Rabi model: fifth level of a sector

A doublet (σz = ±1, σ₊ = σ₋† = |↑⟩⟨↓|) couples to an untruncated oscillator a. In units of a's quantum,
H = a†a + 0.1σz + 0.8(a + a†)(σ₊ + σ₋).
Enclose the fifth-lowest eigenvalue E among the states that H connects to |0,↓⟩ (no quanta).

Bounds are rounded outwards (lower ones down, upper ones up). Gaps come from the printed numbers.

aσ₊ annihilates |0,↓⟩, and a†σ₊ and a†σ₋ alternately generate |0,↓⟩, |1,↑⟩, |2,↓⟩, |3,↑⟩, |4,↓⟩, …. In this chain d(n) = ⟨n|H|n⟩ and β(n) = ⟨n−1|H|n⟩², counting sites from 0.
|2j,↓⟩: d(2j) = 2j − 0.1, β(2j) = 0.64(2j).
|2j+1,↑⟩: d(2j+1) = (2j+1) + 0.1 = 2j + 1.1, β(2j+1) = 0.64(2j+1).
Thus d = −0.1, 1.1, 1.9, 3.1, 3.9, 5.1, 5.9, 7.1, … and β = 0, 0.64, 1.28, 1.92, 2.56, 3.2, 3.84, 4.48, ….

For any weight q > 0, a link can lower the energy by at most qψ(n)² + (β/q)ψ(n−1)², by a completed square. So H ≥ diag R, with R(n) = d(n) − q(n) − β(n+1)/q(n+1) and q(0) = 0. For the tail, q(2j) = 0.32(2j) and q(2j+1) = 0.4(2j+1) give
R(2j) = 2j − 0.1 − 0.32(2j) − 1.6 = 1.36j − 1.7,
R(2j+1) = 2j + 1.1 − 0.4(2j+1) − 2 = 1.2j − 1.3.
Beyond site 12, R(n) ≥ R(13) = 5.9 ≥ x = 3.33, so there the pivots of H − x, eliminated inwards by p(n) = d(n) − x − β(n+1)/p(n+1), are at least q(n). From q(13) = 5.2, rounding down:
p(12): 8.57 − 8.32/5.2 → 6.97
p(11): 7.77 − 7.68/6.97 → 6.668
p(10): 6.57 − 7.04/6.668 → 5.514
p(9): 5.77 − 6.4/5.514 → 4.609
p(8): 4.57 − 5.76/4.609 → 3.32
p(7): 3.77 − 5.12/3.32 → 2.227
p(6): 2.57 − 4.48/2.227 → 0.558
p(5): 1.77 − 3.84/0.558 → −5.112
p(4): 0.57 + 3.2/5.112 → 1.195
p(3): −0.23 − 2.56/1.195 → −2.373
p(2): −1.43 + 1.92/2.373 → −0.621
p(1): −2.23 + 1.28/0.621 → −0.169
p(0): −3.43 + 0.64/0.169 → 0.356
With four negative pivots, Sylvester's law of inertia allows at most four levels below x, so E ≥ 3.33.

Cutting the chain after site 12 can only raise each level (Ritz). At x = 3.333, rounding up:
p(12): 8.567 → 8.567
p(11): 7.767 − 7.68/8.567 → 6.871
p(10): 6.567 − 7.04/6.871 → 5.543
p(9): 5.767 − 6.4/5.543 → 4.613
p(8): 4.567 − 5.76/4.613 → 3.319
p(7): 3.767 − 5.12/3.319 → 2.225
p(6): 2.567 − 4.48/2.225 → 0.554
p(5): 1.767 − 3.84/0.554 → −5.164
p(4): 0.567 + 3.2/5.164 → 1.187
p(3): −0.233 − 2.56/1.187 → −2.389
p(2): −1.433 + 1.92/2.389 → −0.629
p(1): −2.233 + 1.28/0.629 → −0.198
p(0): −3.433 + 0.64/0.198 → −0.2
Five are negative, so E < 3.333.

Likewise, with more digits and enough sites to converge, for levels 1 to 6:
level | uncoupled | lower | upper
1 | −0.1 | −0.6723 | −0.6722
2 | 1.1 | 0.3169 | 0.3170
3 | 1.9 | 1.3823 | 1.3824
4 | 3.1 | 2.3703 | 2.3704
5 | 3.9 | 3.3316 | 3.3317
6 | 5.1 | 4.3885 | 4.3886
Levels 4 and 5 stay at least 0.961 apart.

Levels 4 to 6 have the mean spacing D ≈ 1.01. Each row is a separate certificate, whose pivots keep more digits than the worked ones.
last site kept | lower (pivots) | upper (chain cut there) | gap/D | time
4 | 1.10 (tail) | 5.41 | 4.3 | 3 ms
6 | 2.30 (tail) | 3.88 | 1.6 | 4 ms
8 | 3.29 | 3.41 | 0.12 | 3 ms
10 | 3.3286 | 3.3357 | 0.0070 | 4 ms
13 | 3.331683 | 3.331706 | 2.3e-5 | 5 ms
16 | 3.3316967168 | 3.3316967263 | 9.4e-9 | 4 ms
(tail): set by the least R further out.

The uncertified eigenvector's largest weights are 22% on |2,↓⟩, 20% on |6,↓⟩ and 18% on |7,↑⟩, with ⟨a†a⟩ ≈ 4.72 and ⟨σz⟩ ≈ −0.281.